A Schur complement for two electrons on the complete bipartite graph of 2 + 3 sites

The bonds ⟨ij⟩ are 1–3, 1–4, 1–5, 2–3, 2–4, 2–5. An up and a down electron hop with amplitude −t, and have energy U on the same site and V on bonded sites. Enclose the lowest eigenvalue E₀ for
  (a) t = 1; U = 2; V = 2
  (b) t = 2; U = 3; V = −1
  (c) t = 2; U = 6; V = 1
  (d) t = 1; U = 2; V = −4

Bounds, including intermediate ones, are rounded outwards (lower ones down, upper ones up). Percentages come from the rounded numbers as printed.

(a) Let ψ depend on the particles' sites, in the order named. No off-diagonal element is positive, so by Perron–Frobenius some ground state is nonnegative and has every symmetry. Up to the site permutations (3 4 5), (1 2) and (3 4), and exchanging the electrons, the amplitudes (with their weights) are ψ₁ on [1,1] (2), ψ₂ on [1,2] (2), ψ₃ on [1,3] (12), ψ₄ on [3,3] (3), ψ₅ on [3,4] (6). The weight w counts the configurations that share an amplitude. H is symmetric for the squared norm Σ wψ², and ⟨H⟩ = Σ wψ(Hψ)/Σ wψ². On the amplitudes, H acts as
  (Hψ)₁ = 2ψ₁ − 6ψ₃
  (Hψ)₂ = −6ψ₃
  (Hψ)₃ = −ψ₁ − ψ₂ + 2ψ₃ − ψ₄ − 2ψ₅
  (Hψ)₄ = −4ψ₃ + 2ψ₄
  (Hψ)₅ = −4ψ₃

Single out ψ₂, which has the lowest diagonal entry. Call its index a, and write Hₐₖ for the coefficient of ψₖ in (Hψ)ₐ. The block Q of the other amplitudes has no positive off-diagonal element. So for any positive vector u, it exceeds the diagonal matrix of the ratios dₖ = (Qu)ₖ/uₖ by a sum of squares. Eliminating those amplitudes then proves H ≥ E, if E is below every dₖ and Σₖ HₐₖHₖₐ/(dₖ − E) ≤ Hₐₐ − E. With u = (8, 7, 5, 8) the ratios are −13/4, −15/7, −18/5, −7/2, and E = −3.75 passes:
  6/(−15/7 + 3.75) ≤ 3.7334 ≤ 3.75.

For an upper bound, ψ = (8, 13, 8, 6, 9) has Hψ = (−32, −48, −29, −20, −32) and ⟨H⟩ = (−512 − 1248 − 2784 − 360 − 1728)/(128 + 338 + 768 + 108 + 486) = −1658/457 ≤ −3.6280. Ignoring the degeneracy H₂₂ = H₅₅, second-order perturbation theory, Hₐₐ − Σₖ HₐₖHₖₐ/(Hₖₖ − Hₐₐ), gives −3, provably too high.

Hence −3.75 ≤ E₀ ≤ −3.6280, a gap of 3.4% of the trial energy's depth below the best unsymmetrized configuration (at 0). Numerically (uncertified) E₀ ≈ −3.6312, so the lower bound has 97% of the slack.

(b) Now
  (Hψ)₁ = 3ψ₁ − 12ψ₃
  (Hψ)₂ = −12ψ₃
  (Hψ)₃ = −2ψ₁ − 2ψ₂ − ψ₃ − 2ψ₄ − 4ψ₅
  (Hψ)₄ = −8ψ₃ + 3ψ₄
  (Hψ)₅ = −8ψ₃

Single out ψ₃. With u = (1, …, 1) the ratios are 3, 0, 3, 0, and E = −9.83 passes:
  24/(3 + 9.83) + 24/(0 + 9.83) + 16/(3 + 9.83) + 32/(0 + 9.83) ≤ 8.8146 ≤ −1 + 9.83 = 8.83.

For an upper bound, ψ = (5, 6, 5, 3, 4) has Hψ = (−45, −60, −49, −31, −40) and ⟨H⟩ = (−450 − 720 − 2940 − 279 − 960)/(50 + 72 + 300 + 27 + 96) = −5349/545 ≤ −9.8146. Second-order perturbation theory gives −1 − 6 − 24 − 4 − 32 = −67, provably too low.

Hence −9.83 ≤ E₀ ≤ −9.8146, a gap of 0.17% of the trial energy's depth below the best unsymmetrized configuration (at −1). Numerically E₀ ≈ −9.8215, so the lower bound has 55% of the slack.

(c) Now
  (Hψ)₁ = 6ψ₁ − 12ψ₃
  (Hψ)₂ = −12ψ₃
  (Hψ)₃ = −2ψ₁ − 2ψ₂ + ψ₃ − 2ψ₄ − 4ψ₅
  (Hψ)₄ = −8ψ₃ + 6ψ₄
  (Hψ)₅ = −8ψ₃

Single out ψ₂. With u = (1, …, 1) the ratios are −6, −7, −2, −8, and E = −9.53 passes:
  24/(−7 + 9.53) ≤ 9.4862 ≤ 9.53.

With u = (6, 7, 4, 7) the ratios are −8, −41/7, −8, −8, and E = −8.64 passes:
  24/(−41/7 + 8.64) ≤ 8.6243 ≤ 8.64.

For an upper bound, ψ = (6, 10, 7, 4, 7) has Hψ = (−48, −84, −61, −32, −56) and ⟨H⟩ = (−576 − 1680 − 5124 − 384 − 2352)/(72 + 200 + 588 + 48 + 294) = −5058/601 ≤ −8.4159. Ignoring the degeneracy H₂₂ = H₅₅, second-order perturbation theory gives −24, provably too low.

Hence −8.64 ≤ E₀ ≤ −8.4159, a gap of 2.7% of the trial energy's depth below the best unsymmetrized configuration (at 0). Numerically E₀ ≈ −8.4224, so the lower bound has 97% of the slack.

(d) Now
  (Hψ)₁ = 2ψ₁ − 6ψ₃
  (Hψ)₂ = −6ψ₃
  (Hψ)₃ = −ψ₁ − ψ₂ − 4ψ₃ − ψ₄ − 2ψ₅
  (Hψ)₄ = −4ψ₃ + 2ψ₄
  (Hψ)₅ = −4ψ₃

Single out ψ₃. With u = (1, …, 1) the ratios are 2, 0, 2, 0, and E = −7.08 passes:
  6/(2 + 7.08) + 6/(0 + 7.08) + 4/(2 + 7.08) + 8/(0 + 7.08) ≤ 3.0788 ≤ −4 + 7.08 = 3.08.

For an upper bound, ψ = (6, 8, 9, 4, 5) has Hψ = (−42, −54, −64, −28, −36) and ⟨H⟩ = (−504 − 864 − 6912 − 336 − 1080)/(72 + 128 + 972 + 48 + 150) = −4848/685 ≤ −7.0773. Second-order perturbation theory gives −4 − 1 − 3/2 − 2/3 − 2 ≈ −9.167, provably too low.

Hence −7.08 ≤ E₀ ≤ −7.0773, a gap of 0.088% of the trial energy's depth below the best unsymmetrized configuration (at −4). Numerically E₀ ≈ −7.07909, so the upper bound has 66% of the slack.